A characteristic polynomial for Rydberg atoms with blockade on a square pyramid

The bonds ⟨ij⟩ are 1–2, 1–4, 1–5, 2–3, 2–5, 3–4, 3–5, 4–5. Each atom is 0 or 1 (excited, at energy δ), and bonded atoms are never both excited. Each allowed flip has amplitude −g. Enclose the lowest eigenvalue E₀ for
  (a) g = 1 on site 5 and 3 elsewhere; δ = −4 on site 5 and −3 elsewhere
  (b) g = 1; δ = −2
  (c) g = 3 on site 5 and 1 elsewhere; δ = 1 on site 5 and −4 elsewhere

Bounds are rounded outwards (lower ones down, upper ones up). Percentages come from the rounded numbers as printed.

(a) No off-diagonal element is positive, so by Perron–Frobenius some ground state is nonnegative and has every symmetry. Up to the site permutations (1 2 3 4) and (1 3), the amplitudes (with their weights) are ψ₁ on 00000 (1), ψ₂ on 10000 (4), ψ₃ on 00001 (1), ψ₄ on 10100 (2). The weight w counts the configurations that share an amplitude. H is symmetric for the squared norm Σ wψ², and ⟨H⟩ = Σ wψ(Hψ)/Σ wψ². On the amplitudes, H acts as
  (Hψ)₁ = −12ψ₂ − ψ₃
  (Hψ)₂ = −3ψ₁ − 3ψ₂ − 3ψ₄
  (Hψ)₃ = −ψ₁ − 4ψ₃
  (Hψ)₄ = −6ψ₂ − 6ψ₄
The sums of the principal minors, size by size, are −3 − 4 − 6 = −13; −36 − 1 + 12 + 24 = −1; 147 + 216 + 6 = 369; −864. So q(x) = det(x − H) = x⁴ + 13x³ − x² − 369x − 864.

Expand about a whole number just below the spectrum: q(−11 + u) = u⁴ − 31u³ + 296u² − 952u + 412. The roots u are real because H is Hermitian, and positive because the signs alternate. With cₖ the coefficient of uᵏ, Σ 1/u = −c₁/c₀ and Σ 1/u² = (c₁² − 2c₀c₂)/c₀², and each sum exceeds the term of the lowest root. Σ 1/u = 238/103 gives E₀ ≥ −10.5673 (Newton's step), and Σ 1/u² = (952² − 2·412·296)/412² gives E₀ ≥ −11 + 412/√662400 ≥ −10.4938. The quotient of the sums is a weighted mean of the roots, so E₀ ≤ −11 + 952·412/662400 ≤ −10.4078. The trial state ψ = (7, 6, 1, 8) has Hψ = (−73, −63, −11, −84) and ⟨H⟩ = (−511 − 1512 − 11 − 1344)/(49 + 144 + 1 + 128) = −1689/161 ≤ −10.4906.

Hence −10.4938 ≤ E₀ ≤ −10.4906, a gap of 0.071% of the trial energy's depth below the best unsymmetrized configuration (at −6). Numerically (uncertified) E₀ ≈ −10.49085, so the lower bound has 92% of the slack.

(b) Now
  (Hψ)₁ = −4ψ₂ − ψ₃
  (Hψ)₂ = −ψ₁ − 2ψ₂ − ψ₄
  (Hψ)₃ = −ψ₁ − 2ψ₃
  (Hψ)₄ = −2ψ₂ − 4ψ₄
The minors add to −2 − 2 − 4 = −8; −4 − 1 + 4 + 6 + 8 = 13; 10 + 16 + 4 − 12 = 18; −38. So q(x) = x⁴ + 8x³ + 13x² − 18x − 38.

Now q(−5 + u) = u⁴ − 12u³ + 43u² − 48u + 2. Σ 1/u = 24 gives E₀ ≥ −4.9584, and Σ 1/u² = (48² − 2·2·43)/2² gives E₀ ≥ −5 + 2/√2132 ≥ −4.9567. Their quotient gives E₀ ≤ −5 + 48·2/2132 ≤ −4.9549. The trial state ψ = (5, 6, 2, 12) has Hψ = (−26, −29, −9, −60) and ⟨H⟩ = (−130 − 696 − 18 − 1440)/(25 + 144 + 4 + 288) = −2284/461 ≤ −4.9544.

Hence −4.9567 ≤ E₀ ≤ −4.9549, a gap of 0.19% of the upper bound's depth below the best unsymmetrized configuration (at −4). Numerically E₀ ≈ −4.95667, so the upper bound has 98% of the slack.

(c) Now
  (Hψ)₁ = −4ψ₂ − 3ψ₃
  (Hψ)₂ = −ψ₁ − 4ψ₂ − ψ₄
  (Hψ)₃ = −3ψ₁ + ψ₃
  (Hψ)₄ = −2ψ₂ − 8ψ₄
The minors add to −4 + 1 − 8 = −11; −4 − 9 − 4 + 30 − 8 = 5; 32 + 32 + 72 + 30 = 166; −238. So q(x) = x⁴ + 11x³ + 5x² − 166x − 238.

Now q(−9 + u) = u⁴ − 25u³ + 194u² − 499u + 203. Σ 1/u = 499/203 gives E₀ ≥ −8.5932, and Σ 1/u² = (499² − 2·203·194)/203² gives E₀ ≥ −9 + 203/√170237 ≥ −8.5080. Their quotient gives E₀ ≤ −9 + 499·203/170237 ≤ −8.4049. The trial state ψ = (1, 2, 0, 8) has Hψ = (−8, −17, −3, −68) and ⟨H⟩ = (−8 − 136 − 1088)/(1 + 16 + 128) = −1232/145 ≤ −8.4965.

Hence −8.5080 ≤ E₀ ≤ −8.4965, a gap of 2.3% of the trial energy's depth below the best unsymmetrized configuration (at −8). Numerically E₀ ≈ −8.5033, so the upper bound has 59% of the slack.